Bounds on the strength of the ¹A₁ → ¹B₂ line of [NH₂CHCHCHCHCHNH₂]⁺

C₅H₉N₂⁺ is the planar all-trans zigzag NH₂–CH–CH–CH–CH–CH–NH₂, numbered 1 to 7 in that order. Its chain bonds lie in the yz plane at ±30° to +y, with the even atoms towards +z, and all its angles are 120°. Its bonds, and their symmetric copies, are N1–C2 = 1.33, C2–C3 = 1.40, C3–C4 = 1.40, N–H = 1.01 and C–H = 1.09 Å. Ĥ is the Coulomb Hamiltonian of 8 π electrons (44 more are frozen) in 7 orbitals: π₁² π₂² π₃² π₄² of Hartree–Fock (RHF) in cc-pVDZ, and the 3 virtual π combinations closest to the STO-3G space. Its rounded integrals define a finite-basis problem, not the continuum one. Energies are in mEh, with totals counted from E(RHF) = −303.284 Eh. The Fock levels are π₁ −687 (24% each on N1 and N7), π₂ −675 (31% each on N1 and N7), π₃ −568 (30% on C4), π₄ −436 (31% each on C3 and C5), π₅ −26 (33% on C4), π₆ 131 (29% each on C2 and C6) and π₇ 244 (31% on C4). Percentages are uncertified weights of orbitals on atoms and, below, of vectors in excitations i → a of the RHF determinant (only the largest are listed). The active orbitals are then relaxed to minimize the mean energy of the two states below (CASSCF), and keep their names.

ψ₀ is the lowest of 254 ¹A₁ states and ψ₁ the lowest of 236 ¹B₂ states (in C₂v), ω above it. Bound T = |⟨ψ₁|Σy|ψ₀⟩|, with the sum over electrons, in bohr, and this component's oscillator strength f = ⅔ωT² (ω in Eh), given sharp floors under the next level of each symmetry. The trial pairs φ₀, φ₁ start from the determinant with RHF's occupations and its best combination of single excitations (rank 0/1), and are improved by configuration interaction up to the given excitation ranks. Bounds are rounded outwards. Widths are taken from the printed bounds; other table entries, intermediate steps and diagnostics use unrounded values.

As an exception, the bounds on f come from the printed ones on T and ω. The sines s₀ and s₁ and the margin e are rounded up, and the percentage after “at least” down.

ψ₁ is 82% π₄ → π₅. The second levels, rounded down and proved by untimed Cholesky factorizations, are β = 177 for ¹A₁ (35% π₄² → π₅²) and 260 for ¹B₂ (47% π₂ → π₅). Filling the highest eigenvalues of y in these orbitals, 6.79, 4.56, 2.3 and 0, with 8 electrons gives ‖Σy‖ ≤ 27.4.

A trial state with mean energy E and spread σ is within an angle tan θ ≤ σ/(β − E) of its target; call the resulting sines s₀ and s₁. Let t = |⟨φ₁|Σy|φ₀⟩|, and let Δ_j = √(‖Σy φ_j‖² − t²) be the size of whatever else the operator makes of φ_j. Splitting each ψ along and across its φ, Cauchy–Schwarz puts T within e = s₁Δ₀ + s₀Δ₁ + s₀s₁‖Σy‖ of t cos θ₀ cos θ₁.

At rank 3/4, tan θ₀ ≤ 51.04/(177 + 46.8) and tan θ₁ ≤ 22.10/(260 − 90.4), so s₀ = 0.223 and s₁ = 0.130. There t = 4.020, Δ₀ = 0.876 (38% π₂ → π₅ and 9.8% π₃ → π₆) and Δ₁ = 4.41 (29% π₄² → π₅² and 19% π₃ → π₅). So e = 0.130×0.876 + 0.223×4.41 + 0.223×0.130×27.4 ≈ 1.9, and T lies between 0.9668×4.020 − e and 4.020 + e, in [2.0, 6.0]. Temple's corrections σ²/(β − E) are 11.6 and 2.88, which put ω in [134, 149] about E₁ − E₀ = 137.2.
trial pair | dimensions | ms | t | Δ₀ | Δ₁ | s₀ | s₁ | T | ω | f
rank 0/1 | 1/6 | 0.3 | 3.938 | 0.715 | 5.53 | 0.753 | 0.967 | [0, 29] | [−752, 421] | ≤ 240
rank 2/3 | 49/124 | 2 | 3.964 | 0.819 | 4.52 | 0.256 | 0.447 | [0, 8.7] | [99, 157] | [0, 8.0]
rank 3/4 | 131/202 | 3 | 4.020 | 0.876 | 4.41 | 0.223 | 0.130 | [2.0, 6.0] | [134, 149] | [0.3, 3.6]
rank 4/5 | 218/232 | 5 | 4.041 | 0.815 | 4.40 | 0.0376 | 0.0593 | [3.75, 4.32] | [138.01, 138.94] | [1.29, 1.73]
rank 5/6 | 248/236 | 6 | 4.042 | 0.815 | 4.40 | 0.0238 | <10⁻⁷ | [3.93, 4.15] | [138.59, 138.72] | [1.42, 1.60]

At rank 4/5, 60% of e comes from the lower state's angle alone; the upper state is 170 below its β, and the lower one 225. At rank 5/6, where one trial state is all but exact, T's interval, of first order in the errors, is 5.4% of its middle wide, while ω's, of second order, is 0.094%. This space has no diffuse or outer correlating orbitals, so the real line can lie far from the model's. The starting pair gives f = 1.99, at least 24% too high.

Varying N1–C2, with new orbitals, rank 5/6 gives:
N1–C2 | upper state | s₀ | s₁ | T | ω
1.20 Å | 84% π₄ → π₅ | 0.0200 | <10⁻⁷ | [3.71, 3.89] | [150.75, 150.86]
1.33 Å | 82% π₄ → π₅ | 0.0238 | <10⁻⁷ | [3.93, 4.15] | [138.59, 138.72]
1.50 Å | 80% π₄ → π₅ | 0.0259 | <10⁻⁷ | [4.08, 4.33] | [127.89, 128.04]
1.60 Å | 79% π₄ → π₅ | 0.0254 | <10⁻⁷ | [4.06, 4.32] | [124.29, 124.43]

The energy ω falls at each step from 1.20 Å to 1.60 Å.